Casimir inequalities for a spin-(3/2, 3/2, ½) Heisenberg strip with three sites, one square and three hexagons per cell

Each cell n ∈ ℤ has spins aₙ, bₙ and cₙ of lengths 3/2, 3/2 and ½ (ħ = 1), and

H = Σₙ [aₙ·bₙ + aₙ·cₙ + cₙ·bₙ₊₁ + bₙ·cₙ₊₁ + cₙ·aₙ₊₂].

Bound the ground-state energy per cell, e, in exact rationals by adding angular momenta.

Bounds and percentage ranges are rounded outwards (lower ends down, upper ends up), but a fraction's decimal after ≈ is rounded to the nearest. The gap and percentages come from the printed bounds.

Averaged over n, let x = ⟨aₙ·bₙ⟩, y = ⟨aₙ·cₙ + cₙ·bₙ₊₁⟩/2 and z = ⟨bₙ·cₙ₊₁ + cₙ·aₙ₊₂⟩/2, so that e = x + 2y + 2z. A block here is two groups of spins, with one coupling inside each and one between them. The pairs in a group of total length A add up to [A(A + 1) − Σs(s + 1)]/2, and groups of lengths A ≥ B have a scalar product in [−B(A + 1), AB]. A block's lowest level, averaged over its images under the lattice's symmetries, is a linear inequality on the means, and a linear program combines these.

Single bonds give x ≥ −15/4, y ≥ −5/4 and z ≥ −5/4, so e ≥ −15/4 − 5/2 − 5/2 = −35/4 = −8.75.

Blocks of three spins:
- a₁·(b₁ + c₁) ≥ −3/2×(2 + 1), so x + y ≥ −9/2 (the last optimum had −5).
- c₁·(a₁ + b₂) ≥ −½×(3 + 1), so y ≥ −1 (was −5/4).
- c₂·(b₁ + a₄) ≥ −½×(3 + 1), so z ≥ −1 (was −5/4).
Then e = (x + y) + y + 2z ≥ −9/2 − 1 − 2 = −15/2 = −7.5. An optimal point is x = −7/2, y = −1, z = −1.

Blocks of four spins:
- b₂·(c₁ + a₂ + c₃) ≥ −3/2×(5/2 + 1), so x + y + z ≥ −21/4 (was −11/2).
- c₁·(a₁ + b₂ + a₃) ≥ −½×(9/2 + 1), so 2y + z ≥ −11/4 (was −3).
- c₂·(b₁ + a₂ + a₄) ≥ −½×(9/2 + 1), so y + 2z ≥ −11/4 (was −3).
Then e = (x + y + z) + (1/3)(2y + z) + (1/3)(y + 2z) ≥ −21/4 − 11/12 − 11/12 = −85/12 ≈ −7.0833. An optimal point is x = −41/12, y = −11/12, z = −11/12.

Blocks of five spins:
- c₂·(b₁ + a₂ + b₃ + a₄) ≥ −½×(6 + 1), so y + z ≥ −7/4 (was −11/6).
Then e = (x + y + z) + (y + z) ≥ −21/4 − 7/4 = −7. An optimal point is x = −7/2, y = −1, z = −3/4. Such blocks of six gain nothing in x, y and z alone.

All two-group blocks of up to six among nine consecutive spins (ordered a₁, b₁, c₁, a₂, …), with 16 unknowns, stay at −7.

From above, take products of blocks in which two groups at full length are coupled to their least total spin. The projection theorem gives the moments, and a bond between blocks has their product. Periods of 1, 2 and 3 cells were searched.
- Single spins, repeated every two cells: point a₁, b₂, c₂ up and b₁, c₁, a₂ down. Then x = −9/4, y = −3/4 and z = −3/4, so e ≤ −21/4 = −5.25.
- Pairs: nothing lower was found.
- Up to five spins: nothing lower was found.

Numerically, locally translation-invariant density matrices on 7 spins certify e ≥ −6.825 (2 s for the best cluster tried), and a matrix-product state of bond dimension 32 certifies e ≤ −6.364 (2 s). The gap between the rational bounds −7 and −21/4 is 1.75, about 27% of |e| ≈ 6.364. By the numerical bounds, the rational lower bound's own error is 10 to 37% of that gap.

The matrix-product state has x = −3.177, y = −0.808 and z = −0.786 (uncertified). Its excess over −7, which includes its own error, is the sum of each inequality's slack times its multiplier:

inequality | slack | multiplier | product
x + y + z ≥ −21/4 | 0.479 | 1 | 0.479
y + z ≥ −7/4 | 0.156 | 1 | 0.156

These products, from the rounded means, add up to 0.635.

With coupling J on the z bonds, e = x + 2y + 2Jz. The inequalities above give:

J | optimal x, y, z | e ≥
0 to 1 | −7/2, −1, −3/4 | −11/2 − (3/2)J
1 to 4 | −7/2, −3/4, −1 | −5 − 2J